Magnetization steps of spins 1 on an 11-site fragment of the kagome lattice

All 11 sites have spin s = 1. H = Σ J Sᵢ·Sⱼ over 14 bonds:
J = 1 on 1–2, 2–3, 2–5, 3–4, 3–5, 5–7, 5–8, 6–7, 6–10, 7–8, 7–10, 8–9, 8–11, 9–11
Bound the lowest energy E(S) of each total spin. With M the total Sᶻ, which M are provably the ground state's in H − hM?

Bounds on E(S) are rounded outwards (lower ones down, upper ones up), and the largest ε is rounded up. Gaps, steps and percentages come from the printed numbers.

The polarized state has E(11) = 14×1 = 14. A magnon Σ uᵢS⁻ᵢ lowers this by ε if εuᵢ = Σⱼ J sⱼ(uᵢ − uⱼ). Here Σⱼ J sⱼ is 1 on {1,4}, 3 on {2,3}, 4 on {5,7,8} and 2 on {6,9,10,11}, which leads to ε(ε − 3)²(ε² − 5ε + 3)(ε² − 6ε + 3)(ε⁴ − 11ε³ + 38ε² − 45ε + 11) = 0. The largest ε is the top root of ε⁴ − 11ε³ + 38ε² − 45ε + 11, just under 5.549. With each spin split into 2s spins 1/2, magnons are bosons whose hard cores and SᶻSᶻ repulsion (J > 0) only raise the energy, so E(11 − k) ≥ 14 − 5.549k, and ε is the saturation field.

For S = 6, split H − 2M into solvable pieces, whose minima add up to a lower bound. S(A) sums the spins on the sites A, and a ⊗ b → c gives the sizes of two spins and of their sum. M′ is a piece's own M:
  S₁·S₂ − M′ is least at 1 ⊗ 1 → 0: −2 − 1×0 = −2; likewise S₃·S₄
  0.5 S(2,3,5)² − M′ is least at spin 0: 0.5×0 − 1×0 = 0
  0.5 S(5,7,8)² is least at spin 0: 0.5×0 = 0
  0.5 S(6,7,10)² − 2M′ is least at spin 1: 0.5×2 − 2×1 = −1; likewise S(8,9,11)²
The pieces' fields total 1 on 1, 4, 5; 2×1 = 2 on 2, 3; 2 on 6…11. The field missing on single spins costs at most 3×1×1 = 3. Subtract the squares' s(s+1) terms, 12. The sum is −2×2 − 2×1 − 3 − 12 = −21, so at M = S, E(S) ≥ −21 + 2S.

A moment bound minimizes ⟨H⟩ requiring only ⟨O†O⟩ ≥ 0 for spin polynomials O of a given degree (at degree 3, scalars and vectors on connected sites), and that S² acts as S(S+1) in the moments used. From degree 2 it also uses two facts about a sector's lowest state: ⟨[H, Sᵢ·Sⱼ×Sₖ]⟩ = 0, and ⟨[O, [H, O]]⟩ ≥ 0 for O = Σ c Sᵢ·Sⱼ. At S = 6 the sizes are 17 (<0.1 s), 286 (0.2 s) and 695 (0.5 s) moments. Certified bounds on E(S), with the pieces retuned for each S:
S | multiplets | magnons ≥ | pieces ≥ | degree 1 ≥ | degree 2 ≥ | degree 3 ≥ | trial ≤
10 | 10 | 8.451 | 8.000 | −0.376 | 8.341 | 8.450 | 8.452
9 | 55 | 2.902 | 3.000 | −4.142 | 3.621 | 3.823 | 3.943
8 | 209 | −2.647 | −2.000 | −7.313 | −0.365 | −0.102 | −0.069
7 | 605 | −8.196 | −6.000 | −9.869 | −3.786 | −3.476 | −3.290
6 | 1397 | −13.745 | −9.000 | −11.807 | −6.579 | −6.370 | −6.319
5 | 2640 | −19.294 | −11.000 | −13.339 | −8.719 | −8.464 | −8.313
4 | 4125 | −24.843 | −12.858 | −14.520 | −10.364 | −10.103 | −9.952
3 | 5313 | −30.392 | −14.000 | −15.352 | −11.622 | −11.297 | −11.119
2 | 5500 | −35.941 | −15.000 | −15.841 | −12.513 | −12.182 | −11.940
1 | 4213 | −41.490 | −16.000 | −16.001 | −13.004 | −12.751 | −12.717
0 | 1585 | −47.039 | −16.000 | −15.731 | −12.938 | −12.490 | −12.314

Relative to the spectrum's width, about 14 + 12.717 = 26.717, the worst gaps to the trial energies are 130% for magnons (at S = 0), 14% for pieces (at S = 0), 33% for degree 1 (at S = 10), 2.3% for degree 2 (at S = 0) and 0.91% for degree 3 (at S = 2).

M = S is lowest wherever its trial energy − hS is below the lower bound − hS′ of every other spin S′. That proves these steps below saturation:
  M = 1 between h = 0 and −12.182 + 12.717 = 0.535
  M = 4 between h = −9.952 + 11.297 = 1.345 and −8.464 + 9.952 = 1.488
  M = 5 between h = −8.313 + 10.103 = 1.79 and −6.37 + 8.313 = 1.943
  M = 6 between h = −6.319 + 8.464 = 2.145 and −3.476 + 6.319 = 2.843
  M = 7 between h = −3.29 + 6.37 = 3.08 and −0.102 + 3.29 = 3.188
  M = 8 between h = −0.069 + 3.476 = 3.407 and 3.823 + 0.069 = 3.892
  M = 9 between h = 3.943 + 0.102 = 4.045 and 8.451 − 3.943 = 4.508
  M = 10 between h = 8.452 − 3.823 = 4.629 and 14 − 8.452 = 5.548
The widest of these, at 10/11 of the full M, spans 17% of the saturation field. With the upper and lower bounds swapped, the same test shows that S = 0 is never lowest at any h ≥ 0. The table leaves M = 2 and 3 undecided.